Pair creation of bosons on a square

The a are boson annihilation operators. Enclose the lowest eigenvalue E₀ of
  (a) H = 5a₁†a₁ + 5a₂†a₂ + 5a₃†a₃ + 5a₄†a₄ + (2a₁a₂ + 2a₁a₄ + 2a₂a₃ + 2a₃a₄ + h.c.)
  (b) H = 11a₁†a₁ + 11a₂†a₂ + 11a₃†a₃ + 11a₄†a₄ + (4a₁a₂ + 4a₁a₄ + 4a₂a₃ + 4a₃a₄ + h.c.)
  (c) H = 9a₁†a₁ + 9a₂†a₂ + 9a₃†a₃ + 9a₄†a₄ + (2a₁a₂ + 2a₁a₄ + 2a₂a₃ + 2a₃a₄ + h.c.)
  (d) H = 4a₁†a₁ + 4a₂†a₂ + 4a₃†a₃ + 4a₄†a₄ + (a₁a₂ + a₁a₄ + a₂a₃ + a₃a₄ + h.c.)

Bounds are rounded outwards (lower ones down, upper ones up). Percentages come from the rounded numbers as printed.

(a) Write |A|² for A†A, and share each pair term between the squares of its two sites:
  |4a₁ + a₂† + a₄†|² = 2 + 16a₁†a₁ + a₂†a₂ + a₄†a₄ + (4a₁a₂ + 4a₁a₄ + a₄†a₂ + h.c.)
  |a₁† + 4a₂ + a₃†|² = 2 + a₁†a₁ + 16a₂†a₂ + a₃†a₃ + (4a₁a₂ + a₃†a₁ + 4a₂a₃ + h.c.)
  |a₂† + 4a₃ + a₄†|² = 2 + a₂†a₂ + 16a₃†a₃ + a₄†a₄ + (4a₂a₃ + a₄†a₂ + 4a₃a₄ + h.c.)
  |a₁† + a₃† + 4a₄|² = 2 + a₁†a₁ + a₃†a₃ + 16a₄†a₄ + (a₃†a₁ + 4a₁a₄ + 4a₃a₄ + h.c.)
Subtracting these from H with weights 1/4, 1/4, 1/4, 1/4 leaves R, where
  2R = −4 + a₁†a₁ + a₂†a₂ + a₃†a₃ + a₄†a₄ − (a₃†a₁ + a₄†a₂ + h.c.).
Its quadratic part is diagonally dominant, hence nonnegative, so E₀ ≥ −2.

For an upper bound, take (6 − a₁†a₂† − a₁†a₄† − a₂†a₃† − a₃†a₄†)|0⟩. With amplitudes v₀ and vᵢⱼ, pair couplings g and frequencies ω, the energy is 2v₀Σ gᵢⱼvᵢⱼ + Σ (ωᵢ + ωⱼ)vᵢⱼ² over the squared norm. So ⟨H⟩ = [12·(−8) + 10 + 10 + 10 + 10]/40 = −7/5 = −1.4.

Hence −2 ≤ E₀ ≤ −1.4, a gap of 43% of the trial energy's depth below the vacuum (at 0). Numerically (uncertified) E₀ ≈ −2.0000, so the upper bound has all of the slack.

(b) Take
  |9a₁ + 2a₂† + 2a₄†|² = 8 + 81a₁†a₁ + 4a₂†a₂ + 4a₄†a₄ + (18a₁a₂ + 18a₁a₄ + 4a₄†a₂ + h.c.)
  |2a₁† + 9a₂ + 2a₃†|² = 8 + 4a₁†a₁ + 81a₂†a₂ + 4a₃†a₃ + (18a₁a₂ + 4a₃†a₁ + 18a₂a₃ + h.c.)
  |2a₂† + 9a₃ + 2a₄†|² = 8 + 4a₂†a₂ + 81a₃†a₃ + 4a₄†a₄ + (18a₂a₃ + 4a₄†a₂ + 18a₃a₄ + h.c.)
  |2a₁† + 2a₃† + 9a₄|² = 8 + 4a₁†a₁ + 4a₃†a₃ + 81a₄†a₄ + (4a₃†a₁ + 18a₁a₄ + 18a₃a₄ + h.c.)
Subtracting these from H with weights 1/9, 1/9, 1/9, 1/9 leaves R, where
  9R = −32 + 10a₁†a₁ + 10a₂†a₂ + 10a₃†a₃ + 10a₄†a₄ − (8a₃†a₁ + 8a₄†a₂ + h.c.).
Its quadratic part is diagonally dominant, hence nonnegative, so E₀ ≥ −32/9 ≥ −3.5556.

For an upper bound, take (6 − a₁†a₂† − a₁†a₄† − a₂†a₃† − a₃†a₄†)|0⟩. So ⟨H⟩ = [12·(−16) + 22 + 22 + 22 + 22]/40 = −13/5 = −2.6.

Hence −3.5556 ≤ E₀ ≤ −2.6, a gap of 37% of the trial energy's depth below the vacuum (at 0). Numerically E₀ ≈ −3.4502, so the upper bound has 89% of the slack.

(c) Take
  |8a₁ + a₂† + a₄†|² = 2 + 64a₁†a₁ + a₂†a₂ + a₄†a₄ + (8a₁a₂ + 8a₁a₄ + a₄†a₂ + h.c.)
  |a₁† + 8a₂ + a₃†|² = 2 + a₁†a₁ + 64a₂†a₂ + a₃†a₃ + (8a₁a₂ + a₃†a₁ + 8a₂a₃ + h.c.)
  |a₂† + 8a₃ + a₄†|² = 2 + a₂†a₂ + 64a₃†a₃ + a₄†a₄ + (8a₂a₃ + a₄†a₂ + 8a₃a₄ + h.c.)
  |a₁† + a₃† + 8a₄|² = 2 + a₁†a₁ + a₃†a₃ + 64a₄†a₄ + (a₃†a₁ + 8a₁a₄ + 8a₃a₄ + h.c.)
Subtracting these from H with weights 1/8, 1/8, 1/8, 1/8 leaves R, where
  4R = −4 + 3a₁†a₁ + 3a₂†a₂ + 3a₃†a₃ + 3a₄†a₄ − (a₃†a₁ + a₄†a₂ + h.c.).
Its quadratic part is diagonally dominant, hence nonnegative, so E₀ ≥ −1.

For an upper bound, take (9 − a₁†a₂† − a₁†a₄† − a₂†a₃† − a₃†a₄†)|0⟩. So ⟨H⟩ = [18·(−8) + 18 + 18 + 18 + 18]/85 = −72/85 ≤ −0.8470.

Hence −1 ≤ E₀ ≤ −0.8470, a gap of 18% of the trial energy's depth below the vacuum (at 0). Numerically E₀ ≈ −0.9377, so the upper bound has 59% of the slack.

(d) Take
  |6a₁ + a₂† + a₄†|² = 2 + 36a₁†a₁ + a₂†a₂ + a₄†a₄ + (6a₁a₂ + 6a₁a₄ + a₄†a₂ + h.c.)
  |a₁† + 6a₂ + a₃†|² = 2 + a₁†a₁ + 36a₂†a₂ + a₃†a₃ + (6a₁a₂ + a₃†a₁ + 6a₂a₃ + h.c.)
  |a₂† + 6a₃ + a₄†|² = 2 + a₂†a₂ + 36a₃†a₃ + a₄†a₄ + (6a₂a₃ + a₄†a₂ + 6a₃a₄ + h.c.)
  |a₁† + a₃† + 6a₄|² = 2 + a₁†a₁ + a₃†a₃ + 36a₄†a₄ + (a₃†a₁ + 6a₁a₄ + 6a₃a₄ + h.c.)
Subtracting these from H with weights 1/12, 1/12, 1/12, 1/12 leaves R, where
  6R = −4 + 5a₁†a₁ + 5a₂†a₂ + 5a₃†a₃ + 5a₄†a₄ − (a₃†a₁ + a₄†a₂ + h.c.).
Its quadratic part is diagonally dominant, hence nonnegative, so E₀ ≥ −2/3 ≥ −0.6667.

For an upper bound, take (8 − a₁†a₂† − a₁†a₄† − a₂†a₃† − a₃†a₄†)|0⟩. So ⟨H⟩ = [16·(−4) + 8 + 8 + 8 + 8]/68 = −8/17 ≤ −0.4705.

Hence −0.6667 ≤ E₀ ≤ −0.4705, a gap of 42% of the trial energy's depth below the vacuum (at 0). Numerically E₀ ≈ −0.5359, so the lower bound has 67% of the slack.